Exactly solvable pieces for the spin-1 Heisenberg model on a six-coordinated tetragonal net, J = (1, 1/2, 1/3)

Spins 1 sit on an infinite six-coordinated tetragonal net. Its 3D cell has eight sites (A1 to A8), and A2(0,1,0) is A2 shifted by (0,1,0) cells. Each cell's 24 bonds form three symmetry classes:
class 1, J₁ = 1: A1–A2, A1–A2(0,1,0), A3–A5, A3–A5(1,0,0), A4–A6, A4–A6(0,−1,0), A7–A8, A7–A8(1,0,0) (making chains)
class 2, J₂ = 1/2: A1–A5, A1–A5(1,1,0), A2–A7, A2–A7(1,−1,0), A3–A6, A3–A6(1,−1,0), A4–A8(1,0,1), A4–A8(0,−1,1) (making chains)
class 3, J₃ = 1/3: A1–A3, A1–A7, A2–A5(1,0,0), A2–A8(1,−1,0), A3–A4, A4–A7(0,0,1), A5–A6(0,−1,0), A6–A8(0,0,1) (making chains)
H = Σ J Sᵢ·Sⱼ counts each bond once, with ħ = 1. Bound the ground-state energy per site, e.

Decimal bounds are rounded outwards (lower ones down, upper ones up). Gaps and percentages come from the printed numbers.

Let cₖ be the mean of ⟨S·S⟩ over class k. The classes have 1, 1 and 1 bonds per site, so e = c₁ + (1/2)c₂ + (1/3)c₃. An operator inequality on a small piece, averaged over its symmetry copies, constrains c₁, c₂ and c₃ in any state. Minimizing e under such constraints gives a lower bound. A piece's sites are numbered as listed, and a sum of spins shares its letter with its quantum number.

Single bonds allow −2 ≤ c₁, c₂, c₃ ≤ 1, so e ≥ −11/3, with the optimum c = (−2, −2, −2).

Stars.
(a) On the three-arm star {A1, A2, A5, A2(0,1,0)}, K = S₂+S₃+S₄ and T = S₁+K give S₁·K = (1/2)T(T+1) − (1/2)K(K+1) − 1, with minimum −4 at (K, T) = (3, 2) (next −3 at (2, 1), then −2 at (1, 0)). Its bonds 1–2, 1–4 (class 1) and 1–3 (class 2) give 2c₁ + c₂ ≥ −4, which the last optimum's −6 violates.
(b) On the four-arm star {A1, A2, A3, A7, A2(0,1,0)}, K = S₂+S₃+S₄+S₅ and T = S₁+K give S₁·K = (1/2)T(T+1) − (1/2)K(K+1) − 1, with minimum −5 at (K, T) = (4, 3) (next −4 at (3, 2), then −3 at (2, 1)). Its bonds 1–2, 1–5 (class 1) and 1–3, 1–4 (class 3) give 2c₁ + 2c₃ ≥ −5, which the last optimum's −8 violates.
(c) The four-arm star {A1, A2, A5, A2(0,1,0), A5(1,1,0)} has the levels of (b). Its bonds 1–2, 1–4 (class 1) and 1–3, 1–5 (class 2) give 2c₁ + 2c₂ ≥ −5, which the last optimum's −8 violates.
By (a), (b) and (c), e = (1/6)(2c₁ + c₂) + (1/6)(2c₁ + 2c₃) + (1/6)(2c₁ + 2c₂) ≥ −2/3 − 5/6 − 5/6 = −7/3, now at c = (−3/2, −1, −1).

Simplices.
(d) On the triangle {A1, A3, A5}, T = S₁+S₂+S₃ gives S₁·S₂ + S₁·S₃ + S₂·S₃ = (1/2)T(T+1) − 3, with minimum −3 at T = 0 (next −2 at 1, then 0 at 2). Its bonds 2–3 (class 1), 1–3 (class 2) and 1–2 (class 3) give c₁ + c₂ + c₃ ≥ −3, which the last optimum's −7/2 violates.
The new optimum also rests on a piece of an earlier kind.
(e) On the two-arm star {A1, A2, A2(0,1,0)}, K = S₂+S₃ and T = S₁+K give S₁·K = (1/2)T(T+1) − (1/2)K(K+1) − 1, with minimum −3 at (K, T) = (2, 1) (next −2 at (1, 0), then −1 at (1, 1) and (2, 2)). Its two bonds of class 1 give 2c₁ ≥ −3, which the last optimum's −3 just meets.
By (e), (a) and (d), e = (1/6)(2c₁) + (1/6)(2c₁ + c₂) + (1/3)(c₁ + c₂ + c₃) ≥ −1/2 − 2/3 − 1 = −13/6, now at c = (−3/2, −1, −1/2).

Complete multipartite pieces gain nothing, as c = (−3/2, −1, −1/2) still satisfies the one inequality kept for these pieces: 2c₁ + 2c₃ ≥ −6, from equal weights on the square {A1, A5(1,0,0), A2, A3} (opposite corners first).

Pieces with weighted inner bonds.
(f) On the tailed triangle {A1, A2, A2(0,1,0), A5(1,1,0)}, K = S₃+S₄, L = S₂+K and T = S₁+L give 2S₁·L + S₃·S₄ = T(T+1) − L(L+1) + (1/2)K(K+1) − 4, with minimum −7 at (K, L, T) = (1, 2, 1) and (2, 3, 2) (next −6 at (0, 1, 0)). Its bonds 1–2, 1–3 (class 1), 1–4 (class 2) and 3–4 (class 3), counted with their weights, give 4c₁ + 2c₂ + c₃ ≥ −7, which the last optimum's −17/2 violates.
(g) On the 5-site piece {A1, A2, A2(0,1,0), A3, A5}, K = S₄+S₅, L = S₂+S₃+K and T = S₁+L give S₁·L + S₄·S₅ = (1/2)T(T+1) − (1/2)L(L+1) + (1/2)K(K+1) − 3, with minimum −5 at (K, L, T) = (0, 2, 1) and (1, 3, 2) (next −4). Its bonds 1–2, 1–3, 4–5 (class 1), 1–5 (class 2) and 1–4 (class 3) give 3c₁ + c₂ + c₃ ≥ −5, which the last optimum's −6 violates.
(h) On the bow tie {A1, A2, A7, A2(0,1,0), A5(1,1,0)}, K = S₂+S₃, L = S₄+S₅, M = K+L and T = S₁+M give 2S₁·M + S₄·S₅ + S₂·S₃ = T(T+1) − M(M+1) + (1/2)L(L+1) + (1/2)K(K+1) − 6, with minimum −8 at (K, L, M, T) = (1, 1, 2, 1), (1, 2, 3, 2) and (2, 2, 4, 3) (next −7 at (0, 1, 1, 0) and (0, 2, 2, 1)), up to swapping like groups of sites. Its bonds 1–2, 1–4 (class 1), 1–5, 2–3 (class 2) and 1–3, 4–5 (class 3), counted with their weights, give 4c₁ + 3c₂ + 3c₃ ≥ −8, which the last optimum's −21/2 violates.
By (f), (g) and (h), e = (1/6)(4c₁ + 2c₂ + c₃) + (1/15)(3c₁ + c₂ + c₃) + (1/30)(4c₁ + 3c₂ + 3c₃) ≥ −7/6 − 1/3 − 4/15 = −53/30, now at c = (−7/5, −3/5, −1/5).

Trial states give upper bounds.
Put A2, A5, A6 and A8 down and A1, A3, A4 and A7 up in every cell. Then 8 of 8, 8 of 8 and 0 of 8 bonds are antiparallel, so c = (−1, −1, 1) and e ≤ −7/6 < −1.1666.
On each antiparallel bond of class 1, with i up and j down, now apply exp(−2iθ SˣᵢSʸⱼ), and write s = sin θ, u = cos θ. These gates commute, and a partner of spin S shortens a site's mean spin by u^(2S). Summing 2S over a site's partners gives m = 4. With g = uᵐ⁻¹, a gated bond's ⟨S·S⟩ is multiplied by gᵢgⱼ + s(gᵢ + gⱼ), and any other's by u^(2S) for each partner that its ends don't share:
  c₁ = −u⁶ − 2su³
  c₂ = −u⁸
  c₃ = u⁸
At s = 0.23, c ≈ (−1.2735, −0.8046, 0.8046) and e ≤ −1.4076.
Or isolate the bonds {A1, A2}, {A3, A5}, {A4, A6} and {A7, A8}, repeated in every cell. Rotation-averaged ground states make all other bonds vanish. So e ≤ (−4 × 2)/8 = −1.

Each row keeps the pieces above it, except in the last column. Gaps run from the exact fractions above to the −1.4076 of the gated state, relative to its magnitude.
pieces added | inequalities kept for these pieces (the strongest for each left side) | e ≥ | gap | e ≥ from these and single bonds
single bonds | 6 | −3.6667 | 160% | −3.6667
stars | 16 | −2.3334 | 66% | −2.3334
simplices | 1 | −2.1667 | 54% | −2.6667
complete multipartite pieces | 1 | −2.1667 | 54% | −3.3334
pieces with weighted inner bonds | 101 | −1.7667 | 26% | −1.7667
The last column also rests on:
  for simplices, e = (2/3)c₁ + (1/6)c₂ + (1/3)(c₁ + c₂ + c₃) ≥ −4/3 − 1/3 − 1 = −8/3
  for complete multipartite pieces, e = (2/3)c₁ + (1/2)c₂ + (1/6)(2c₁ + 2c₃) ≥ −4/3 − 1 − 1 = −10/3
Of the inequalities kept in all rows together, 110 aren't printed above, as no bound in the table needs them.

So −1.7667 ≤ e ≤ −1.4076. The gated state leaves slack 1.1014 in (f), 1.1795 in (g) and 2.9060 in (h). Multiplied by 1/6, 1/15 and 1/30, that is 51%, 22% and 27% of the gap of 0.3591. With e ≤ −1.4076, single bonds and the lettered inequalities force −1.500 ≤ c₁ ≤ −0.333; c₂ ≤ 0.852; c₃ ≥ −1.519.

Varying J₂ alone also uses:
  4c₁ + c₂ + 2c₃ ≥ −7, from weights 2 (1–2, 1–3, 1–4) and 1 (3–4) on the tailed triangle {A1, A2(0,1,0), A2, A7}
  2c₁ + 4c₂ + c₃ ≥ −7, from weights 2 (1–2, 1–3, 1–4) and 1 (3–4) on the tailed triangle {A1, A5, A2(0,1,0), A5(1,1,0)}
  4c₁ + 4c₂ + c₃ ≥ −9, from weights 2 (1–2, 1–3, 1–4, 1–5) and 1 (4–5) on the 5-site piece {A1, A2, A5, A2(0,1,0), A5(1,1,0)}
  4c₁ + 4c₂ + 3c₃ ≥ −9, from weights 2 (1–2, 1–3, 1–4, 1–5, 4–5) and 1 (2–3) on the bow tie {A1, A2(0,1,0), A5(1,1,0), A2, A7}
The bound is then a broken line:
J₂ | optimal c | e ≥
0 to 1/6 | (−3/2, 1, −1) | −11/6 + J₂
1/6 to 1/3 | (−3/2, 0, −1/2) | −5/3
1/3 to 13/24 | (−7/5, −3/5, −1/5) | −22/15 − (3/5)J₂
13/24 to 1 | (−5/4, −1, 0) | −5/4 − J₂
1 to 4/3 | (−1, −5/4, 0) | −1 − (5/4)J₂
4/3 to 2 | (−1, −3/2, 1) | −2/3 − (3/2)J₂